Which occupied and virtual blocks of T1 and T2 matter: 8 electrons in 7 orbitals of the anion C[CH-][SiH3] with its C1–H6 bond stretched to 1.90 Å

The anion C₂H₇Si⁻ (SMILES C[CH-][SiH3], with its heavy atoms numbered from the left), with its C1–H6 bond stretched from 1.09 to 1.90 Å. Bond lengths in Å: C1–C2 1.52; C1–H4 1.11. We keep 8 electrons in 7 localized RHF/cc-pVDZ orbitals, and freeze the other 26. Filled in the mean field: 1 = σ(C1–C2), 2 = σ(C1–H4), 3 = sp(C2), 4 = σ(C1–H6). Empty: 5 = σ*(C1–H6), 6 = σ*(C1–H4), 7 = σ*(C1–C2).

H = Σ h_pq E_pq + ½ Σ (pq|rs)(E_pq E_rs − δ_qr E_ps), where E_pq = a_p†a_q + b_p†b_q, and a and b annihilate up and down electrons. Our bounds are for this finite model, defined by these rounded integrals, with h_pq = h_qp, (pq|rs) = (qp|rs) = (rs|pq) and all others zero. Repulsion integrals under 15 were replaced by their mean field. All energies are in millihartree.
h11 = −3428, h22 = −3081, h33 = −2294, h44 = −2336, h55 = −2452, h66 = −2246, h77 = −2462, h12 = −131, h13 = −36, h14 = −58, h15 = −41, h16 = −56, h17 = −146, h23 = 96, h24 = −61, h25 = −44, h26 = −354, h27 = −95, h34 = −50, h35 = −53, h36 = 32, h37 = 88, h45 = −453, h46 = −45, h47 = −80, h56 = −2, h57 = −28, h67 = −30
(11|11) = 697, (11|22) = 397, (11|33) = 407, (11|44) = 309, (11|55) = 414, (11|66) = 414, (11|77) = 631, (22|22) = 695, (22|33) = 233, (22|44) = 311, (22|55) = 403, (22|66) = 629, (22|77) = 389, (33|33) = 500, (33|44) = 211, (33|55) = 251, (33|66) = 243, (33|77) = 433, (44|44) = 470, (44|55) = 447, (44|66) = 310, (44|77) = 298, (55|55) = 511, (55|66) = 408, (55|77) = 401, (66|66) = 621, (66|77) = 405, (77|77) = 631
(13|13) = 25, (15|15) = 24, (16|16) = 19, (17|17) = 148, (25|25) = 25, (26|26) = 152, (27|27) = 17, (37|37) = 26, (45|45) = 141, (56|56) = 24, (57|57) = 24, (67|67) = 20
(11|17) = 15, (11|23) = −21, (11|26) = 94, (11|27) = 29, (11|34) = 15, (11|37) = −26, (11|45) = 112, (11|47) = 23, (11|56) = −28, (22|12) = 19, (22|13) = −19, (22|16) = 28, (22|17) = 90, (22|35) = 23, (22|36) = −30, (22|37) = −18, (22|45) = 110, (22|46) = 30, (22|57) = −25, (33|13) = 21, (33|17) = −85, (33|26) = 30, (33|27) = 19, (33|35) = −36, (33|36) = 29, (33|45) = 41, (33|47) = 17, (33|56) = −16, (44|14) = 18, (44|15) = 20, (44|17) = 52, (44|24) = 20, (44|25) = 22, (44|26) = 53, (44|35) = 22, (44|45) = −43, (44|56) = 17, (44|57) = 16, (55|17) = 87, (55|24) = 16, (55|25) = 15, (55|26) = 95, (55|35) = 26, (55|37) = −15, (55|45) = 40, (55|67) = −15, (66|16) = 19, (66|17) = 96, (66|35) = 22, (66|36) = −30, (66|37) = −18, (66|45) = 113, (66|46) = 26, (66|57) = −19, (77|17) = −18, (77|23) = −16, (77|26) = 93, (77|27) = 23, (77|37) = −18, (77|45) = 107, (77|47) = 22, (77|56) = −24
(13|37) = −18, (14|15) = 16, (15|57) = 21, (16|67) = 17, (17|26) = 40, (17|35) = 24, (17|36) = −20, (17|45) = 39, (24|25) = 17, (24|26) = 15, (25|56) = 21, (26|45) = 41

We want the energy E of the lowest singlet to within 0.15, using only some blocks of the three-index conditions. A block takes each factor from one class of the mean field's orbitals: occupied (o), {1,2,3,4}; virtual (v), {5,6,7}. The variational 2-RDM (two-electron reduced density matrix) lower bound, or bootstrap, is a semidefinite program. Its unknowns are the one- and two-body moments (expectation values), and it minimizes ⟨H⟩ under conditions that the true state meets. The moments that it finds, the minimizer, need not be those of any state. They can be taken real, and averaged over spin rotations. We start with the sum rules ⟨N⟩ = 8, ⟨E_pq N⟩ = 8⟨E_pq⟩ and ⟨S²⟩ = 0, and with ⟨O†O⟩ ≥ 0 for every O that removes two electrons (the P condition), adds two (Q) or moves one (G). At each step we try further conditions, shortlist them, and from that list keep the cheapest that meets the target, or else the cheapest that gains at least two thirds as much as the best. A new block can be a matrix of its own, or share one with other blocks, which adds the entries between them. If it joins the last matrix that we kept, we count only the rise in cost.

For orbital 1, say, α1 = a1†a1, β1 = b1†b1, α1′ = 1 − α1, n1 = E11, m1 = 2 − n1, S1 is its spin, and z1 projects on zero occupation. A configuration lists the number of electrons in each orbital. The upper bound comes from a trial state, here the lowest singlet eigenvector, at −12562.453. Its main configurations, with their weights rounded down, are 2222000 92.7%, 2220200 4.4%, 2022020 0.72%, 0222002 0.52%, 2221100 0.45%, 2121110 0.14%. Numbers are computed in floating point unless they are called proved. Proved bounds are rounded outwards. Unproved energies and gains can be off by 1 in their last digit, as we round them so that they add up. Working uses the printed numbers, an expectation value given without working uses the unrounded moments, and a 0 may be a small number rounded.

Step 1. P, Q and G give −12566.958, which leaves a gap of 4.505. We show a few of the moments, rounded, in units of 10⁻⁴. We mostly pick ones that differ a lot from the trial state's, or that a test below depends on.
moment | meaning | trial state | minimizer
m2n6 | holes in σ(C1–H4) times electrons in σ*(C1–H4) | 340 | 400
n5n6 | electrons in σ*(C1–H6) times electrons in σ*(C1–H4) | 45 | 221
n5n7 | electrons in σ*(C1–H6) times electrons in σ*(C1–C2) | 49 | 225
E52² | a pair from σ(C1–H4) to σ*(C1–H6) | −278 | −645
E62² | a pair from σ(C1–H4) to σ*(C1–H4) | −1750 | −1815
E64² | a pair from σ(C1–H6) to σ*(C1–H4) | 4 | 213
E71E63 | electrons from σ(C1–C2) to σ*(C1–C2) and from sp(C2) to σ*(C1–H4) | 442 | 704
Against the trial state, the minimizer changes the terms of H that move no electrons by +8.35. Among the others, it saves most on moving two electrons from σ(C1–C2) and sp(C2) to σ*(C1–H4) and σ*(C1–C2) (−1.05), then a pair from σ(C1–H4) to σ*(C1–H4) (−0.98), then two electrons from σ(C1–H4) and σ(C1–H6) to σ*(C1–H6) and σ*(C1–H4) (−0.95).
With K = n5 + n6 + n7 electrons excited, ⟨K(K − 1)⟩/⟨K⟩ would be 1 for double excitations alone. It is 1.02 in the trial state and 1.57 in the minimizer, whose excitations come in larger bunches.

To find the numbered tests, we scan thousands of simple three-index inequalities at the minimizer, and pick a few that it breaks, favouring short ones with a large estimated gain.

Erdahl's T2 condition is ⟨O†O + OO†⟩ ≥ 0 for any sum O of products of a creator followed by two annihilators. The three-body terms cancel.
(1) This tests the amplitude for moving a pair from σ(C1–H4) to σ*(C1–H6) with the T2 operators u = b5†a2a6, v = b6†a4a6 and w = b2†a5a6, writing (u,v) for ⟨u†v + vu†⟩.
(u,u) = ⟨α2β5′α6 + α2′β5α6′⟩ = ⟨α6 + α2′β5 − α2′α6 − β5α6⟩ = 115 + 50 − 106 − 55 = 4
(v,v) = ⟨α4α6β6′ + α4′α6′β6⟩ = ⟨α6 − α4′α6 + α4′β6 − α6β6⟩ = 115 − 48 + 39 − 92 = 14
(w,w) = ⟨β2′α5α6 + β2α5′α6′⟩ = ⟨1 − β2′ − α5 − α6 + β2′α5 + β2′α6 + α5α6⟩ = 10000 − 109 − 568 − 115 + 50 + 95 + 55 = 9408
(u,v) = ⟨−a2†b6†b5a4⟩ = 0
(u,w) = ⟨−a5†b5†b2a2⟩ = 323
(v,w) = ⟨−a5†b6†b2a4⟩ = 219
For O = 20u + 9v − w, (O,O) = 400(4) + 81(14) + 9408 + 360(0) − 40(323) − 18(219) = −4720, which is impossible. The trial state gives 5677.

T1 is like T2, but for products of three annihilators.
(2) This tests the amplitude for moving a pair from σ(C1–H6) to σ*(C1–H6) with the T1 operators u = a2a6b6, v = a2a5b5 and w = a2a4b4.
(u,u) = ⟨α2α6β6 + α2′α6′β6′⟩ = ⟨α2′ − α2′α6 − α2′β6 + α6β6⟩ = 109 − 106 − 95 + 92 = 0
(v,v) = ⟨α2α5β5 + α2′α5′β5′⟩ = ⟨α2′ − α2′α5 − α2′β5 + α5β5⟩ = 109 − 54 − 50 + 507 = 512
(w,w) = ⟨α2α4β4 + α2′α4′β4′⟩ = ⟨1 − α2′ − α4′ − β4′ + α2′α4′ + α2′β4′ + α4′β4′⟩ = 10000 − 109 − 536 − 536 + 36 + 34 + 487 = 9376
(u,v) = ⟨a6†b6†b5a5⟩ = 12
(u,w) = ⟨a6†b6†b4a4⟩ = 106
(v,w) = ⟨a5†b5†b4a4⟩ = −2104
For O = 7u − 4v − w, (O,O) = 49(0) + 16(512) + 9376 − 56(12) − 14(106) + 8(−2104) = −1420, which is impossible. The trial state gives 923.

A condition's cost is its number of Lagrange multipliers: one for an equation or inequality, and r(r + 1)/2 for each spin block with r rows, which makes 3724 for P, Q and G. Its least eigenvalue is that of its matrix at the current minimizer, in the moments' units, with a row for each distinct product of operators. Its gain is the rise in the bound when we add it and solve again.
condition | cost | least eigenvalue | gain
T1 on ooo | 220 | 9328 | 0.000
T1 on oov | 1347 | −23 | 0.702
T1 on ovv | 744 | −20 | 0.348
T1 on vvv | 37 | 9310 | 0.000
T2 on o†oo | 2380 | −8.7 | 0.022
T2 on o†ov | 5832 | −24 | 0.527
T2 on o†vv | 744 | 9316 | 0.000
T2 on v†oo | 1347 | 9321 | 0.000
T2 on v†ov | 3294 | −22 | 0.316
T2 on v†vv | 423 | −9.5 | 0.010
We keep T1 on oov, and the gap falls to 3.803.

Step 2. The unit is now 10⁻⁵.
moment | meaning | trial state | minimizer
z2 | σ(C1–H4) empty | 805 | 938
m2n6 | holes in σ(C1–H4) times electrons in σ*(C1–H4) | 3402 | 3867
n5n6 | electrons in σ*(C1–H6) times electrons in σ*(C1–H4) | 449 | 1791
n5n7 | electrons in σ*(C1–H6) times electrons in σ*(C1–C2) | 486 | 2113
E71E63 | electrons from σ(C1–C2) to σ*(C1–C2) and from sp(C2) to σ*(C1–H4) | 4416 | 7183
⟨K(K − 1)⟩/⟨K⟩ is 1.45, against 1.02 in the trial state.

(3) This tests the amplitude for moving a pair from σ*(C1–H4) to σ*(C1–C2) with the T1 operators u = a2a6b6, v = b2a4a6 and w = a2a7b7.
(u,u) = ⟨α2α6β6 + α2′α6′β6′⟩ = ⟨α2′ − α2′α6 − α2′β6 + α6β6⟩ = 1066 − 1031 − 902 + 876 = 9
(v,v) = ⟨β2α4α6 + β2′α4′α6′⟩ = ⟨α6 + β2′α4′ − β2′α6 − α4′α6⟩ = 1137 + 282 − 902 − 347 = 170
(w,w) = ⟨α2α7β7 + α2′α7′β7′⟩ = ⟨α2′ − α2′α7 − α2′β7 + α7β7⟩ = 1066 − 199 − 189 + 690 = 1368
(u,v) = ⟨a2†b6†b2a4⟩ = −48
(u,w) = ⟨a7†b7†b6a6⟩ = 230
(v,w) = 0
For O = 7u + 2v − w, (O,O) = 49(9) + 4(170) + 1368 + 28(−48) − 14(230) − 4(0) = −2075, which is impossible. The trial state gives 2631.

(4) This tests the amplitude for moving an electron from σ(C1–H4) to σ*(C1–H4) with the T2 operators u = b2†a2a6, v = b5†a2a5 and w = b6†a4a6.
(u,u) = ⟨α2β2′α6 + α2′β2α6′⟩ = ⟨α2′ − α2′β2′ − α2′α6 + β2′α6⟩ = 1066 − 938 − 1031 + 902 = −1, which is already impossible
(v,v) = ⟨α2α5β5′ + α2′α5′β5⟩ = ⟨α5 − α2′α5 + α2′β5 − α5β5⟩ = 5599 − 466 + 438 − 5020 = 551
(w,w) = ⟨α4α6β6′ + α4′α6′β6⟩ = ⟨α6 − α4′α6 + α4′β6 − α6β6⟩ = 1137 − 347 + 313 − 876 = 227
(u,v) = ⟨−a6†b5†b2a5⟩ = 121
(u,w) = ⟨−a2†b6†b2a4⟩ = 48
(v,w) = 0
For O = 6u − v − w, (O,O) = 36(−1) + 551 + 227 − 12(121) − 12(48) + 2(0) = −1286, which is impossible. The trial state gives 1184.

From here on we list a block on its own only if its least eigenvalue is negative, and among the six lowest for single blocks. We try only a few shared matrices: up to five that add a block to the last matrix that we kept and, from step 3, up to two that pair new blocks of the other type, T1 or T2. Where there are more to choose from, we compare their least eigenvalues, and favour low ones. We solve with 12 conditions, and list 7.
condition | cost | least eigenvalue | gain
T1 on ovv | 744 | −174 | 0.200
T2 on o†oo | 2380 | −6.1 | 0.001
T2 on o†ov | 5832 | −107 | 0.212
T2 on v†ov | 3294 | −84 | 0.058
T1 on oov and ooo in one matrix | 1252 | −74 | 0.150
T1 on oov and ovv in one matrix | 2688 | −325 | 1.215
T1 on oov and vvv in one matrix | 439 | −189 | 0.277
We keep T1 on oov and ovv in one matrix, and the gap falls to 2.588.

Step 3. The unit is now 10⁻⁴.
moment | meaning | trial state | minimizer
m1n5 | holes in σ(C1–C2) times electrons in σ*(C1–H6) | 59 | 168
m3n7 | holes in sp(C2) times electrons in σ*(C1–C2) | 32 | 91
n5n7 | electrons in σ*(C1–H6) times electrons in σ*(C1–C2) | 49 | 183
E71² | a pair from σ(C1–C2) to σ*(C1–C2) | −1497 | −1523
E71E63 | electrons from σ(C1–C2) to σ*(C1–C2) and from sp(C2) to σ*(C1–H4) | 442 | 646
⟨K(K − 1)⟩/⟨K⟩ is 1.35, against 1.02 in the trial state.

(5) This tests the amplitude for moving a pair from σ(C1–C2) to σ*(C1–C2) with the T1 operators u = a3a7b7, v = b1a3a7 and w = a1b1a3.
(u,u) = ⟨α3α7β7 + α3′α7′β7′⟩ = ⟨α3′ − α3′α7 − α3′β7 + α7β7⟩ = 35 − 23 − 22 + 66 = 56
(v,v) = ⟨β1α3α7 + β1′α3′α7′⟩ = ⟨α7 + β1′α3′ − β1′α7 − α3′α7⟩ = 99 + 15 − 63 − 23 = 28
(w,w) = ⟨α1β1α3 + α1′β1′α3′⟩ = ⟨1 − α1′ − β1′ − α3′ + α1′β1′ + α1′α3′ + β1′α3′⟩ = 10000 − 93 − 93 − 35 + 67 + 15 + 15 = 9876
(u,v) = ⟨−b7†b1α3′ + b7†b1α7⟩ = −(−8) + 8 = 16
(u,w) = ⟨a7†b7†b1a1⟩ = −761
(v,w) = ⟨a7†a1 − a7†a1β1′ − a7†a1α3′⟩ = −97 − 8 − (−6) = −99
For O = 13u − 3v + w, (O,O) = 169(56) + 9(28) + 9876 − 78(16) + 26(−761) − 6(−99) = −848, which is impossible. The trial state gives 845.

We solve with 12 conditions, and list 5.
condition | cost | least eigenvalue | gain
T2 on o†ov | 5832 | −3.8 | 0.068
T1 on oov, ovv and ooo in one matrix | 2020 | −20 | 0.993
T1 on oov, ovv and vvv in one matrix | 739 | −8.7 | 0.236
T2 on o†ov and v†oo in one matrix | 12651 | −13 | 0.405
T2 on o†oo and o†ov in one matrix | 15508 | −9.0 | 0.217
We keep T1 on oov, ovv and ooo in one matrix, and the gap falls to 1.595.

Step 4.
moment | meaning | trial state | minimizer
m3 | holes in sp(C2) | 34 | 58
n5n7 | electrons in σ*(C1–H6) times electrons in σ*(C1–C2) | 49 | 100
S3·S5 | spin correlation of sp(C2) and σ*(C1–H6) | −12 | −24
E62E54 | electrons from σ(C1–H4) to σ*(C1–H4) and from σ(C1–H6) to σ*(C1–H6) | −760 | −824
E71E63 | electrons from σ(C1–C2) to σ*(C1–C2) and from sp(C2) to σ*(C1–H4) | 442 | 570
Against the trial state, the minimizer changes the terms of H that move no electrons by +3.91. Among the others, it saves most on moving two electrons from σ(C1–H4) and σ(C1–H6) to σ*(C1–H6) and σ*(C1–H4) (−0.52), then two electrons from σ(C1–C2) and sp(C2) to σ*(C1–H4) and σ*(C1–C2) (−0.52), then an electron from σ(C1–C2) to σ*(C1–C2) (−0.48).

We solve with 10 conditions, and list 4.
condition | cost | least eigenvalue | gain
T2 on o†ov | 5832 | −1.6 | 0.007
T1 on oov, ovv, ooo and vvv in one matrix | 903 | −3.8 | 0.205
T2 on o†ov and v†oo in one matrix | 12651 | −3.3 | 0.045
T2 on o†oo and o†ov in one matrix | 15508 | −2.6 | 0.027
The last addition has cut the gain of T2 on o†ov and v†oo in one matrix from 0.405 to 0.045. We keep T1 on oov, ovv, ooo and vvv in one matrix, and the gap falls to 1.390.

In one more step we solve with 8 conditions, but the one that we would keep narrows the gap by only 2%. We stop without it.

T2′ extends T2 by letting each of its two squares add its own single annihilators, on any of the same orbitals, to O.
These four additions cost 6958, and fall short of the target. For comparison, P, Q and G would leave 1.390 with all of T1 at a cost of 6958, or 0.126 with all of T2′ at a cost of 74781.

For the conditions that we kept, the Lagrange multipliers write H as a constant plus terms with nonnegative expectation values (a sum-of-squares certificate, too long to print). Rounding them and the trial state, checking in exact arithmetic and rounding the result outwards proves −12563.844 ≤ E ≤ −12562.453.
Evaluating the certificate in the trial state shows where the remaining gap is, rounded so as to add up: 0.016 in P, 0.122 in Q, 0.600 in G and 0.652 in T1 on oov, ovv, ooo and vvv in one matrix.